Six quantum particles joined as a network of 7 bonds: bounds from springs

Six distinguishable particles of mass 1, except that numbers 1 and 4 have mass 2, move in the three-dimensional continuum at zero total momentum. They are bonded along 12, 23, 25, 26, 34, 35, 36, and H = Σpᵢ²/2mᵢ + Σ_bonds v(r), with ħ = 1. Bound the ground-state energy E for v = ln r and v = r^(3/2).

Bounds are rounded outwards (lower ones down, upper ones up), and the constants in their formulas in the safe direction. Percentages come from the printed numbers.

If the kinetic energy is at least Σap², with each p conjugate to its bond, then E is at least the sum of the lowest levels e(a) of ap² + v. The naive split divides each particle's 1/2m equally among its bonds. Any springs kr²/2 on the bonds give a split that wastes nothing: if their ground state has ⟨r²⟩ = (3/2)D on a bond, then a = kD²/2 and p = Σₗ⟨rₗ·r⟩pₗ/⟨r²⟩ (optimized Hall–Post). In the tables D, a and e are rounded down in turn, and sums count each bond of a row. For k = 1 the normal modes' z = ω² solve (z − 2)(2z² − 11z + 4)(2z² − 11z + 8) = 0, and are 0.392, 0.863, 2, 4.64, 5.11, so Σω = ΣD ≈ 7.38.
bonds | naive a | D | a
12, 34 | 1/4 + 1/8 = 3/8 | 1.072680 | 0.575321
23 | 1/8 + 1/8 = 1/4 | 0.938045 | 0.439964
25, 26, 35, 36 | 1/8 + 1/4 = 3/8 | 1.074729 | 0.577521

For v = ln r, scaling gives e(a) ≥ 1.04433 + (ln a)/2. The best springs obey k ∝ 1/D, solved by iteration (0.04 s) and rounded.
bond | naive e | e at k = 1 | tuned k | D | a | e
12 (×2) | 0.5539 | 0.7679 | 0.84 | 1.16578 | 0.57079 | 0.7639
23 | 0.3511 | 0.6337 | 1 | 0.97940 | 0.47961 | 0.6769
25 (×4) | 0.5539 | 0.7698 | 0.85 | 1.15630 | 0.56823 | 0.7617
Summing over bonds gives E ≥ 3.6745 (naive), 5.2487 (k = 1) and 5.2515 (tuned k). Parabolas α + 0.462 kr²/2 that touch v lie above it, so envelope theory gives Σα + (3/2)Σω ≤ −0.2979 + 10.3041 × √0.462, and E ≤ 6.7059. A Gaussian with variances sD has ⟨H⟩ ≤ 2.5761/s + 3.5 ln s + 2.9872, so E ≤ 5.4145 at s = 0.736. Write it as exp(−ρ²/4s). Any function of this hyperradius ρ sees at most −0.68696∇² + 7 ln ρ − 6.2524 in 15 dimensions, the operator that reproduces those terms, so E ≤ 5.3762. A sum of 50 Gaussians reaches 5.3069 (13 s).
Thus 5.2515 ≤ E ≤ 5.3069. Relative to ⟨T⟩ = 3.5, the three splits fall short by 47%, 1.7% and 1.6%, and the envelope misses by 40%. Tuning the springs closes 5% of the gap left at k = 1.

For v = r^(3/2), scaling gives e(a) ≥ 2.70809 a^(3/7). The best springs obey k ∝ 1/D^(1/4), solved by iteration (0.04 s) and rounded.
bond | naive e | e at k = 1 | tuned k | D | a | e
12 (×2) | 1.778 | 2.136817 | 0.97 | 1.088493 | 0.574636 | 2.135726
23 | 1.494 | 1.904767 | 1 | 0.945801 | 0.447269 | 1.918257
25 (×4) | 1.778 | 2.140315 | 0.97 | 1.089562 | 0.575765 | 2.137524
Summing over bonds gives E ≥ 12.162 (naive), 14.739661 (k = 1) and 14.739805 (tuned k). Parabolas α + 1.43 kr²/2 that touch v lie above it, so envelope theory gives Σα + (3/2)Σω ≤ 2.186 + 10.928 × √1.43, and E ≤ 15.254. A Gaussian with variances sD has ⟨H⟩ ≤ 2.73187/s + 15.8166 s^(3/4), so E ≤ 14.7519 at s = 0.432. Functions of its hyperradius see at most −0.728499∇² + 2.10093 ρ^(3/2) in 15 dimensions, so E ≤ 14.7487. A sum of 50 Gaussians reaches 14.7435 (3.0 s).
Thus 14.739805 ≤ E ≤ 14.7435. Relative to the best upper bound, the three splits fall short by 18%, 0.026% and 0.025%, and the envelope misses by 3.5%. Tuning the springs closes 4% of the gap left at k = 1.